Jaynes–Cummings–Hubbard model on the cross-linked ladder at filling 1

Each site of the infinite cross-linked ladder (two legs, with both diagonals in every square) holds any number of photons a, and one two-level atom with lowering operator σ, so that n = a†a + σ†σ counts excitations. A site has 2 leg bonds, 1 rung bond and 2 diagonal bonds.
H = −Σ_leg K_ij − Σ_rung K_ij − ½ Σ_diagonal K_ij + Σ u_i, with K_ij = a_i†a_j + h.c. and u = −8σ†σ − 8(a†σ + σ†a).
Bound e, the lowest energy per site at mean density ⟨n⟩ = 1.

Bounds and percentage ranges are rounded outwards (lower ends down, upper ends up). Gaps and other percentages come from the printed numbers.

Anderson's bound writes H as a sum of overlapping cluster Hamiltonians h, each at least its lowest level. A chemical potential handles the density: replacing u by v = u + 8n shifts e by 8. Each h conserves N = Σ n, so small N can be diagonalized (levels at or near the minimum are rounded down, to certified floors). For the tail of large N, h is bounded by a sum of one-site floors, since ±K_ij ≤ n_i + n_j, and a tangent to the lower polariton, −4 − √(16 + 64n), gives u ≥ −10.89 − 2.56n.
A leg bond has h = −K₁₂ + ¼(v₁ + v₂). On |σ, σ⟩, |a, σ⟩, |a, a⟩, |aσ, 0⟩, |a², 0⟩ (symmetrized) it is [0, −2√2, 0, 0, 0; −2√2, 2, −2√2, −1, 0; 0, −2√2, 4, 0, −2; 0, −1, 0, 2, −2√2; 0, 0, −2, −2√2, 4]. For N = 0…7 the lowest levels are 0, −1.562, −2.7555, −2.725, −2.517, −2.206, −1.823, −1.389. For whole n the floor is 0.36n − 2.7225 ≥ 0.36n − 2.7225 on each end, so h ≥ 0.36N − 5.445, which is at least −2.565 from N = 8 on.
A rung bond has the same h as a leg bond.
A diagonal bond has 1/2 times the h of a leg bond.
So e ≥ −8 − 2.7555 + 1/2 × (−2.7555) − 1.3778 ≥ −13.512.

Trial states bound e from above. The best Gutzwiller product of one-site states that was found has probabilities P(0), P(1), … ≈ 0.041, 0.918, 0.040, 0.001, <0.001, … with |⟨a⟩| = 0.33 and |⟨σ⟩| = 0.25. From its unrounded amplitudes, on-site energy −12.5305 and hopping −0.4348 give e ≤ −12.965. Products of clusters of 2 sites, holding all the rung bonds, give −12.991. A pair gas starts from n = 1 everywhere, each site in its lowest state, with energy −12.9443. Exciting a bond to the normalized first-order correction to its two sites costs Δ = 9.910, with matrix element τ = 0.8378, 0.8378 and 0.4189 on leg, rung and diagonal bonds. Let ψ be the square root of a distribution that excites disjoint bonds with weight y² each, y = 0.081, 0.081 and 0.04. As ψ ≥ 0 and no off-diagonal element of H is positive, other hops can be dropped, and a bond that is excited with probability w adds at most w(Δ − 2τ/y). The monomer–dimer recursion gives w ≥ 0.006315, 0.006314 and 0.001532. With 1, 1/2 and 1 bonds per site that adds at most −0.1189, so e ≤ −13.063. Matrix-product states of bond dimension 2, 4, 8 and 12 give −13.041, −13.120, −13.136 and −13.137.

In the table, a cluster's bonds first have equal weights within a class, each with its share of its ends. Then each u, n and bond gets its own weight. The chemical potential is optimized for every entry. Sectors up to the listed N (lower for a row's smaller clusters) are certified one by one, on symmetric states, which hold the lowest level by Perron–Frobenius. A 4-clique is four mutually bonded sites, and also counts as two triangles on one bond. Gaps from the reweighted bounds to −13.137 are relative to T = 0.527, the size of the hopping energy in the matrix-product state.
clusters | sites | N ≤ | states in the largest sector | e ≥ (equal) | e ≥ (reweighted) | gap | seconds
bonds | 2, 2, 2 | 18 | 37 | −13.511 | −13.511 | 71% | 0.3
pairs of adjacent bonds of one class + rung bonds | 3, 3, 2 | 13 | 352 | −13.406 | −13.391 | 48% | 1
triangles | 3 | 13 | 678 | −13.351 | −13.347 | 40% | 0.5
4-cliques | 4 | 16 | 2776 | −13.272 | −13.272 | 26% | 0.6
two triangles on one bond | 4, 4, 4 | 16 | 5761 | −13.275 | −13.266 | 24% | 5

Once averaged over the lattice's symmetries, a state has the same ⟨n⟩, ⟨u⟩ and ⟨K⟩ throughout each class, and reweighting exploits that. The optimum of the equally weighted two triangles on one bond has these uncertified averages (leaving out a cluster whose bonds' best weights are nearly 0, where any missing share lies):
part | averages | its best share of the class's u or K
α: 4 sites of degree 3 | ⟨n⟩ = 1.00, ⟨u⟩ = −12.45 | 0.56
2 rung bonds α–α | ⟨K⟩ = 0.40 | 0.57
2 diagonal bonds α–α | ⟨K⟩ = 0.38 | 0.80
2 leg bonds α–α | ⟨K⟩ = 0.43 | 0.43
β: 1 site of degree 3 | ⟨n⟩ = 1.00, ⟨u⟩ = −12.46 | 0.06
γ: 1 site of degree 3 | ⟨n⟩ = 1.00, ⟨u⟩ = −12.38 | 0.25
δ: 2 sites of degree 2 | ⟨n⟩ = 1.00, ⟨u⟩ = −12.52 | 0.12
1 rung bond β–γ | ⟨K⟩ = 0.41 | 0.42
2 diagonal bonds β–δ | ⟨K⟩ = 0.38 | 0.19
2 leg bonds γ–δ | ⟨K⟩ = 0.42 | 0.57
After reweighting, ⟨u⟩ = −12.44 on sites, ⟨K⟩ = 0.39 on rung bonds, ⟨K⟩ = 0.41 on diagonal bonds and ⟨K⟩ = 0.42 on leg bonds. Leaving the weights of n, of u or of the bonds unoptimized gives −13.272, −13.274 or −13.271. With all weights free, also making equivalent sites agree on every P(n) up to n = 4 gives −13.265. Thus −13.265 ≤ e ≤ −13.137, and the Gutzwiller bound is too high by 32% to 57% of T.

With the hopping scaled by s, using reweighted 4-cliques:
s | e ≥ | Gutzwiller e ≤
1/4 | −12.959 | −12.944
1/2 | −13.009 | −12.944
3/4 | −13.107 | −12.944
5/4 | −13.524 | −13.180
3/2 | −13.872 | −13.548
2 | −14.822 | −14.553
As e is concave in s, the true hopping energy at s = 1 is at least (−13.872 + 13.137)/0.5 = −1.47 and at most (−13.137 + 13.009)/0.5 = −0.256.